He⁺ in a hard sphere with an electric field

In atomic units and without spin, H = ½p² − 2/r + 0.8z in the continuum ball r < 2, with ψ = 0 at its wall. Enclose E, the lowest level with L_z = 2. Levels are counted within that sector.

Bounds are rounded outwards (lower ones and floors down, upper ones up). Gaps come from the printed numbers.

Split off U = 0.8z, which is at least −1.6 in the ball. The rest separates, and local energies bound its first levels:
level | orbital | at least | with U = −1.6
1 | 3d | 2.485 | 0.885
2 | 4f | 4.572 | 2.972
3 | 5g | 6.919 | 5.319

Try f = r²(2 − r)Y(2, 2), where Y(ℓ, m) are normalized spherical harmonics with Condon–Shortley signs.
  zY(2, 2) = r[(√7/7)Y(3, 2)], and ⟨r⟩ = 7/5.
With ⟨½p²⟩ = 9/2 and ⟨1/r⟩ = 3/4, E ≤ 4.5 − 1.5 ≤ 3.000, and the variance is 9.336. Temple's bound E ≥ ⟨H⟩ − variance/(ρ − ⟨H⟩) needs a floor ρ under level 2 but above ⟨H⟩, and 2.972 is too low.

To raise it, replace U by sU − 1.6(1 − s), so that every level rises with s. A floor ρ for one level then stays valid at larger s. There, each negative root of (H − ρ)v = μ(H − ρ)²v in a basis gives a floor ρ + 1/μ for one of the levels below (Lehmann). With 105 polynomials, and each s chosen beforehand from their Ritz values:
s | floor used | new floors, from level 1 | seconds, given the matrices
1 | 5.319 for level 3 | 2.413, 4.540 | 0.005
With ρ = 4.540 as the floor for level 2, the single function f gives about 3.0000 − 9.336/1.54, so E ≥ −3.1. Four orthogonal functions, each normalized, do better:
function | row of H | row of H² | coefficient
r²(2 − r)Y(2, 2) | 3.00000, 1.99030, 0.43149, 0 | 18.3362, 49.7888, 4.0047, 2.3859 | 30
r²(2 − r)(r − 7/5)Y(2, 2) | 1.99030, 10.21429, 0.15614, 0.37505 | 49.7888, 214.3246, 4.5965, 11.2748 | −7
r³(2 − r)Y(3, 2) | 0.43149, 0.15614, 5.50000, 3.12250 | 4.0047, 4.5965, 55.4923, 126.0872 | −4
r³(2 − r)(r − 3/2)Y(3, 2) | 0, 0.37505, 3.12250, 15.16667 | 2.3859, 11.2748, 126.0872, 491.9505 | 1
That mixture has ⟨H⟩ ≈ 2342.69642/966 ≈ 2.42515, ⟨H²⟩ ≈ 5745.9019/966 ≈ 5.9481 and variance 0.0667, so 2.393 ≤ E ≤ 2.426.

Lehmann's lower bound is Temple's for the best mixture. Here it and Ritz's upper bound use polynomials in r, x, y and z that vanish at the wall, and Δ ≈ 2.13 is the distance to level 2.
degree | functions | Lehmann from 2.972 | Lehmann from 4.540 | Ritz | gap/Δ | seconds, given the matrices
3 | 1 | no bound | −3.1 | 3.1 | 2.9 | 0.003
4 | 3 | 2.10 | 2.388 | 2.441 | 0.025 | 0.003
5 | 6 | 2.362 | 2.404 | 2.416 | 0.0056 | 0.003
6 | 10 | 2.4097 | 2.41336 | 2.41375 | 1.8e-4 | 0.003
7 | 15 | 2.41352 | 2.413665 | 2.413685 | 9.4e-6 | 0.003
9 | 28 | 2.41368219 | 2.413682301 | 2.413682341 | 1.9e-8 | 0.004

The best function has ⟨z⟩ ≈ −0.178 (f has 0), and its largest weights are 0.96666 on Y(2, 2), 0.03295 on Y(3, 2), 3.8e-4 on Y(4, 2) and 2.1e-6 on Y(5, 2) (uncertified).

Scaling the applied field:
factor | steps in s | level 2's floor before | after | lower | upper
0.1 | 0 | 4.412 | 4.412 | 2.48470 | 2.48471
0.3 | 1 | 4.092 | 4.569 | 2.47892 | 2.47893
0.7 | 1 | 3.452 | 4.556 | 2.45013 | 2.45014
1 | 1 | 2.972 | 4.540 | 2.41368 | 2.41369
1.3 | 1 | 2.492 | 4.518 | 2.36480 | 2.36481